From D towards DQG, one inequality at a time: cyclotrisilane (Si₃H₆) with Si1–H1 at 1.8 Å, (8e, 8o)

The model geometry is D3h, with these bond lengths in Å: Si1–Si2, Si1–Si3, Si2–Si3 2.34; Si1–H1, Si1–H2, Si2–H3, Si2–H4, Si3–H5, Si3–H6 1.47. Angle: H1–Si1–Si2 122°. Dihedral: Si3–Si1–Si2–H3 about −111°. From there Si1–H1 is set to 1.8 Å, the pieces moving rigidly. H is the Coulomb Hamiltonian of 8 electrons in the 8 natural orbitals of a ¹A′ CASSCF/6-31G solution, with 20 inner orbitals (12 a′, 8 a″) kept full. This finite model is defined by its integrals in double precision, and its lower bounds say nothing about the continuum.

Orbitals (Cs labels; main atomic weights):
1 (a′): σ(Si–Si, Si–H); Si1 3s 52%, Si2/Si3 3p 25%
2 (a′): σ(Si1–H2); Si1 3p 42%, H2 1s 32%
3 (a″): σ(Si1–Si2, Si1–Si3); Si1 3p 50%, Si2/Si3 3p 37%
4 (a′): σ(Si1–H1); H1 1s 50%, Si1 3p 41%
5 (a′): σ*(Si1–H1); H1 1s 43%, Si1 3p 23%, Si1 3s 23%
6 (a″): σ*(Si–Si); Si1 3p 47%, Si2/Si3 3p 33%
7 (a′): σ*(Si1–H2); Si1 3p 30%, H2 1s 28%, Si1 3s 19%
8 (a′): σ*(Si–Si, Si–H); Si1 3p 52%, H2 1s 18%

The determinant Φ with occupations |22220000⟩ lies at −870.0367 hartree. E is H's lowest singlet eigenvalue, in millihartree (mEh) from there, and −E will be called the correlation energy. Starting from the D lower bound, how much does each short violated inequality of type Q or G buy?

Energy bounds are rounded outwards (lower ones down, upper ones up). The gaps and percentages that follow come from the printed numbers.

⟨H⟩ is linear in the one- and two-electron density matrices (the moments), so its minimum under conditions that every state obeys is a lower bound, here certified in interval arithmetic. The minimizing moments are called the optimum. With annihilators a, occupations n = a†a and their total N, ⟨B†B⟩ ≥ 0 for any linear combination B of monomials aa (D), a†a† (Q) or a†a (G). The moments are spin-invariant, and obey the sum rules ⟨X(N − 8)⟩ = ⟨XS_z⟩ = 0 for X = 1 or a†a.

Full CI (924 ¹A′ functions) gives a state Ψ with the leading weights |22220000⟩ 0.930, |22202000⟩ 0.021, |22020200⟩ 0.0085, |21120101⟩ 0.0036, |20220020⟩ 0.0031, |11220011⟩ 0.0028 and occupations 1.979, 1.970, 1.963, 1.944, 0.058, 0.034, 0.030, 0.021. Ψ proves E ≤ −66.81 and is numerically exact, so a lower bound's gap to that is its own slack. D gives E ≥ −2402.4, a gap of 3496% of the correlation energy, and DQG gives E ≥ −84.81 (27%, in 0.4 s). Each step below finds a few monomials that expose a violation in the last optimum, imposes the condition on all their combinations (a small block of its matrix), and minimizes again. Progress is given as a share of the way from D to DQG. Moments are uncertified, and those of the D optimum include the occupations 3.465, 3.028, 0.025, 1.098, 0.050, 0.015, 0.157, 0.161.

Step 1. The optimum violates G on orbitals 1 [σ(Si–Si, Si–H)] and 2 [σ(Si1–H2)]. Take B₁ = a†₂↑a₁↓ and B₂ = a†₁↑a₂↓.
rounded mean of | Ψ | D
B₁†B₁ = n₁↓(1−n₂↑) = n₁↓ − n₁↓n₂↑ | 0.012 | −0.385
B₂†B₂ = (1−n₁↑)n₂↓ = n₂↓ − n₁↑n₂↓ | 0.007 | −0.603
B₁†B₂ = a†₁↓a₂↑a†₁↑a₂↓ = −a†₁↑a†₁↓a₂↓a₂↑ | −0.004 | 3.174
The last column's −0.603 for B₂ is already impossible, and the cross term makes it worse. For B = B₁ − B₂, ⟨B†B⟩ = −0.385 − 0.603 − 2×3.174 = −7.336, against 0.027 in Ψ. Then E ≥ −2300.1, up by 102.3, and 4.4% of the way.

Step 2. The optimum violates G on orbitals 1 [σ(Si–Si, Si–H)] and 4 [σ(Si1–H1)]. For B = a†₄↑a₁↓, B†B = n₁↓(1−n₄↑) = n₁↓ − n₁↓n₄↑ has the mean 0.027 in Ψ, but −3.341 in that optimum. Then E ≥ −2086.6, up by 213.5, and 14% of the way.

Step 3. The optimum violates G on orbitals 1 [σ(Si–Si, Si–H)], 2 [σ(Si1–H2)] and 4 [σ(Si1–H1)]. Take B₁ = a†₁↑a₂↑ and B₂ = a†₄↓a₁↓.
rounded mean of | Ψ | after step 2
B₁†B₁ = (1−n₁↑)n₂↑ = n₂↑ − n₁↑n₂↑ | 0.010 | −0.747
B₂†B₂ = n₁↓(1−n₄↓) = n₁↓ − n₁↓n₄↓ | 0.028 | −0.834
B₁†B₂ = a†₂↑a₁↑a†₄↓a₁↓ = a†₂↑a†₄↓a₁↓a₁↑ | 0.000 | −2.267
The last column's −0.834 for B₂ is already impossible, and the cross term makes it worse. For B = B₁ + B₂, ⟨B†B⟩ = −0.747 − 0.834 − 2×2.267 = −6.115, against 0.038 in Ψ. Then E ≥ −1890.1, up by 196.5, and 22% of the way.

Step 4. The optimum violates G on orbitals 1 [σ(Si–Si, Si–H)] and 3 [σ(Si1–Si2, Si1–Si3)]. For B = a†₁↑a₃↑, B†B = (1−n₁↑)n₃↑ = n₃↑ − n₁↑n₃↑ has the mean 0.010 in Ψ, but −1.220 in that optimum. Then E ≥ −1749.3, up by 140.8, and 28% of the way.

Step 5. The optimum violates G on orbitals 2 [σ(Si1–H2)] and 4 [σ(Si1–H1)]. For B = a†₄↑a₂↓, B†B = n₂↓(1−n₄↑) = n₂↓ − n₂↓n₄↑ has the mean 0.026 in Ψ, but −1.649 in that optimum. Then E ≥ −1725.8, up by 23.5, and 29% of the way.

Step 6. The optimum violates G on orbitals 2 [σ(Si1–H2)] and 3 [σ(Si1–Si2, Si1–Si3)]. For B = a†₂↑a₃↓, B†B = (1−n₂↑)n₃↓ = n₃↓ − n₂↑n₃↓ has the mean 0.012 in Ψ, but −0.734 in that optimum. Then E ≥ −1684.0, up by 41.8, and 31% of the way.

Step 7. The optimum violates G on orbitals 1 [σ(Si–Si, Si–H)] and 5 [σ*(Si1–H1)]. For B = a†₁↑a₅↑, B†B = (1−n₁↑)n₅↑ = n₅↑ − n₁↑n₅↑ has the mean 0.003 in Ψ, but −0.951 in that optimum. Then E ≥ −1622.1, up by 61.9, and 34% of the way.

Step 8. The optimum violates G on orbitals 1 [σ(Si–Si, Si–H)], 3 [σ(Si1–Si2, Si1–Si3)] and 4 [σ(Si1–H1)]. Take B₁ = a†₄↑a₃↓ and B₂ = a†₁↑a₃↓.
rounded mean of | Ψ | after step 7
B₁†B₁ = n₃↓(1−n₄↑) = n₃↓ − n₃↓n₄↑ | 0.027 | −0.096
B₂†B₂ = (1−n₁↑)n₃↓ = n₃↓ − n₁↑n₃↓ | 0.007 | −0.176
B₁†B₂ = −n₃↓a†₁↑a₄↑ | 0.000 | −0.715
The last column's −0.176 for B₂ is already impossible, and the cross term makes it worse. For B = B₁ + B₂, ⟨B†B⟩ = −0.096 − 0.176 − 2×0.715 = −1.702, against 0.034 in Ψ. Then E ≥ −1606.7, up by 15.4, and 34% of the way.

Step 9. The optimum violates G on orbitals 1 [σ(Si–Si, Si–H)], 2 [σ(Si1–H2)] and 4 [σ(Si1–H1)]. Take B₁ = a†₄↑a₂↑ and B₂ = a†₁↑a₂↑.
rounded mean of | Ψ | after step 8
B₁†B₁ = n₂↑(1−n₄↑) = n₂↑ − n₂↑n₄↑ | 0.027 | 0.290
B₂†B₂ = (1−n₁↑)n₂↑ = n₂↑ − n₁↑n₂↑ | 0.010 | 0.000
B₁†B₂ = −n₂↑a†₁↑a₄↑ | 0.000 | −0.915
In the last column B₂ has a mean square of about zero, which by Cauchy–Schwarz leaves no room for such a cross term. For B = B₁ + B₂, ⟨B†B⟩ = 0.290 + 0.000 − 2×0.915 = −1.540, against 0.037 in Ψ. Then E ≥ −1568.1, up by 38.6, and 36% of the way.

Step 10. The optimum violates Q on orbitals 1 [σ(Si–Si, Si–H)] and 2 [σ(Si1–H2)]. For B = a†₁↑a†₂↓, B†B = (1−n₁↑)(1−n₂↓) = 1 − n₁↑ − n₂↓ + n₁↑n₂↓ has the mean 0.003 in Ψ, but −0.552 in that optimum. Then E ≥ −1492.2, up by 75.9, and 39% of the way.

Some later steps, taken in the same way:
step | type | the block's lowest eigenvalue | E ≥ | of the way | gap over −E
15 | G | −0.48 | −1269.1 | 49% | 1800%
20 | Q | −0.43 | −1199.6 | 52% | 1696%
30 | G | −0.31 | −994.4 | 61% | 1388%
40 | G | −0.20 | −861.7 | 66% | 1190%

At step 10, withdrawing the block of step 1, 2, 3, 4, 5, 6, 7, 8, 9 or 10 would cost 104.1, 30.5, 32.3, 20.6, 34.5, 30.5, 3.6, 25.9, 54.7 or 75.9 mEh. After step 40, the whole matrices still have an eigenvalue of −0.94 in Q and −2.7 in G.